The saturation field of the Hubbard model with correlated hopping on the frustrated diamond chain

Spin-½ electrons move on an infinite one-dimensional lattice with sites A, B and C in each cell. Each cell's bonds, with the far end's cell offset in brackets, are of two types:
  α (sides): A–B, A–C, B–A(1), C–A(1), with t = 1, κ = 0.2
  β (short diagonals): B–C, with t = 0.3, κ = 0.06
Coordination numbers are 4 for A, and 3 for B and C.

  H = Σ_bonds [−t T_ij + κ(X_ij + X_ji)] + Σ_sites U d_i,

with T_ij = Σ_σ (c†_iσ c_jσ + h.c.), n_i = n_i↑ + n_i↓, d_i = n_i↑ n_i↓ and X_ij = Σ_σ (c†_iσ c_jσ + h.c.) n_i,−σ. Here U = 12. There is n = 1 electron per site. A field adds −ω times the total Sᶻ. What is the least ω = ω_c at which the state with all spins up is a ground state?

Bounds are rounded outwards (lower ones down, upper ones up), and Lanczos's values of Δ up. Percentages come from the printed bounds.

A lower bound on ω_c. The polarized state cannot hop, and is an eigenstate of H with energy 0 per site. If one flipped spin changes H by Δ, a dilute gas of them wins for ω < −Δ. Apply 2 S⁻_A − S⁻_B − S⁻_C, summed over the cells R with phase exp(ikR) at k = 0. Lanczos's recursion from this state has the diagonal elements 0, 12.06, ≈12.000, ≈12.175, ≈11.921 and squared couplings 7.68, 7.7376, ≈3.4421, ≈6.6911. Numbers marked ≈ are rounded from exact fractions, which the later steps use. Two vectors give Δ = 6.03 − √(36.3609 + 7.68) ≤ −0.6063, and further ones −0.6355, −0.6362 and −0.6362.
A larger basis has every configuration, up to translation, that H reaches in a few steps from a flip within one site. With 113 of them, the lowest Δ is about −0.636 at k = 0, −0.626 at π/6, −0.598 at π/3, −0.554 at π/2, −0.499 at 2π/3, −0.445 at 5π/6 and −0.418 at π. At k = 0 the proved bounds are:
steps | configurations | ω_c is at least
1 | 13 | 0.6160
2 | 23 | 0.6356
3 | 31 | 0.6362
Going on to 113 configurations adds nothing at this precision.
The flip can also fall apart. A hole at k = 0 changes H by at most −2.6824, and a distant down electron at k = 0 by at most 10.2106, which together prove nothing.

An upper bound. Spread the terms of one cell of H − ωSᶻ − μ Σ n_i over equivalent places in a cluster operator h, or in several (I, II, …). The whole is then a positive sum of symmetric copies of these, so if all spins up is lowest in each, it is an exact ground state. The table has the least ω for which this was proved, with each type of term's total shared equally and with the shares optimized. In equal sharing, each of several clusters counts once for every symmetric copy that it has per cell. The equivalent sites are B ~ C. Sites are named by position, so B1 is site B of cell 1.
row | sites | bonds | equal weights | optimized | excess over 0.6362 | seconds
(a) | A0 B0; B0 C0 | 1α; 1β | 2.169 | 1.661 | 161% | 0.1
(b) | A0 B0 C0 | 2α 1β | 1.195 | 1.195 | 88% | <0.1
(c) | A0 B0 C0 A1 | 4α 1β | 0.845 | 0.845 | 33% | 0.1
(d) | A0 B0 C0 A1 B1 | 5α 1β | 0.928 | 0.739 | 16% | 0.5
(e) | A0 B0 C0 A1 B1 C1 | 6α 2β | 0.973 | 0.657 | 3.3% | 2
(f) | A0 B0 C0 A1 B1 C1 A2 | 8α 2β | 0.914 | 0.642 | 0.91% | 5

Row (a), with sites numbered from 1 as listed, has bonds α 12 in I and β 12 in II. At ω = 1.67 and μ = 6.586, take
  h on I = −4 T_12 + 0.8 X_12 + 0.8 X_21 + 12 d_1 + 22.305 d_2 − 6.586 n_1 − 11.738 n_2 − 1.67 Sᶻ_1 − 2.9 Sᶻ_2.
  h on II = −0.3 T_12 + 0.12(X_12 + X_21)/2 + 1.695(d_1 + d_2)/2 − 1.434(n_1 + n_2)/2 − 0.44(Sᶻ_1 + Sᶻ_2)/2.
All spins up has −20.609 and −1.654. With Sᶻ lower by ½, 1, 3/2, … the lowest levels exceed that by about 5.37, 0.01, 7.99, 4.57 on I; 0.06, 0.003, 0.28, 0.44 on II. So ω_c ≤ 1.67. The table's 1.661 has a separate certificate, not shown, with less rounded coefficients.

Row (b) has bonds α 12 13, β 23. At ω = 1.2 and μ = 2.09, take
  h = −4(T_12 + T_13)/2 − 0.3 T_23 + 0.8(X_12 + X_13)/2 + 0.8(X_21 + X_31)/2 + 0.12(X_23 + X_32)/2 + 12 d_1 + 24(d_2 + d_3)/2 − 2.09 n_1 − 4.18(n_2 + n_3)/2 − 1.2 Sᶻ_1 − 2.4(Sᶻ_2 + Sᶻ_3)/2.
All spins up has −8.07. The levels exceed that by about 0.008, 0.005, 0.27, 1.21, 2.41, 3.60. So ω_c ≤ 1.2. The table's 1.195 has a separate certificate.

Row (d) has bonds α 12 13 24 34 45, β 23. At ω = 0.74 and μ = 4.947, take
  h = −1.626(T_12 + T_13)/2 − 1.446(T_24 + T_34)/2 − 0.928 T_45 − 0.3 T_23 + 0.858(X_12 + X_13)/2 − 0.424(X_42 + X_43)/2 + 0.366 X_45 + 0.601(X_21 + X_31)/2 − 0.358(X_24 + X_34)/2 + 0.557 X_54 + 0.12(X_23 + X_32)/2 + 0.057 d_1 + 11.943 d_4 + 23.507(d_2 + d_3)/2 + 0.493 d_5 − 0.158 n_1 − 4.789 n_4 − 9.487(n_2 + n_3)/2 − 0.407 n_5 − 0.208 Sᶻ_1 − 0.532 Sᶻ_4 − 1.264(Sᶻ_2 + Sᶻ_3)/2 − 0.216 Sᶻ_5.
All spins up has −15.951. The levels exceed that by about 0.0002, 0.0008, 0.04, 0.11, 0.34, 0.43, 0.98, 1.15, 1.99, 2.22. So ω_c ≤ 0.74. The table's 0.739 has a separate certificate.

Row (e) has bonds α 12 13 24 34 45 46, β 23 56. At ω = 0.66 and μ = 4.98, take
  h = −1.492(T_12 + T_13)/2 − 1.012(T_24 + T_34)/2 − 1.496(T_45 + T_46)/2 − 1.669 T_23 + 1.369 T_56 + 0.833(X_12 + X_13)/2 − 0.57(X_42 + X_43)/2 + 0.537(X_45 + X_46)/2 + 0.573(X_21 + X_31)/2 − 0.604(X_24 + X_34)/2 + 0.831(X_54 + X_64)/2 + 2.98(X_23 + X_32)/2 − 2.86(X_56 + X_65)/2 + 0.103 d_1 + 11.897 d_4 + 17.53(d_2 + d_3)/2 + 6.47(d_5 + d_6)/2 − 0.183 n_1 − 4.797 n_4 − 6.575(n_2 + n_3)/2 − 3.385(n_5 + n_6)/2 − 0.164 Sᶻ_1 − 0.496 Sᶻ_4 − 0.984(Sᶻ_2 + Sᶻ_3)/2 − 0.336(Sᶻ_5 + Sᶻ_6)/2.
All spins up has −15.93. The levels exceed that by about 0.001, 0.002, 0.002, 0.08, 0.09, 0.22, 0.21, 0.54, 0.82, 1.06, 1.82, 1.98. So ω_c ≤ 0.66. The table's 0.657 has a separate certificate.

Row (f) is best, and equal weights reach only 0.845. Result: 0.6362 ≤ ω_c ≤ 0.642. So no larger complex can lie more than 0.0058 per flip below the best of the trial states. The upper bound comes from row (f), by a separate certificate that is not shown.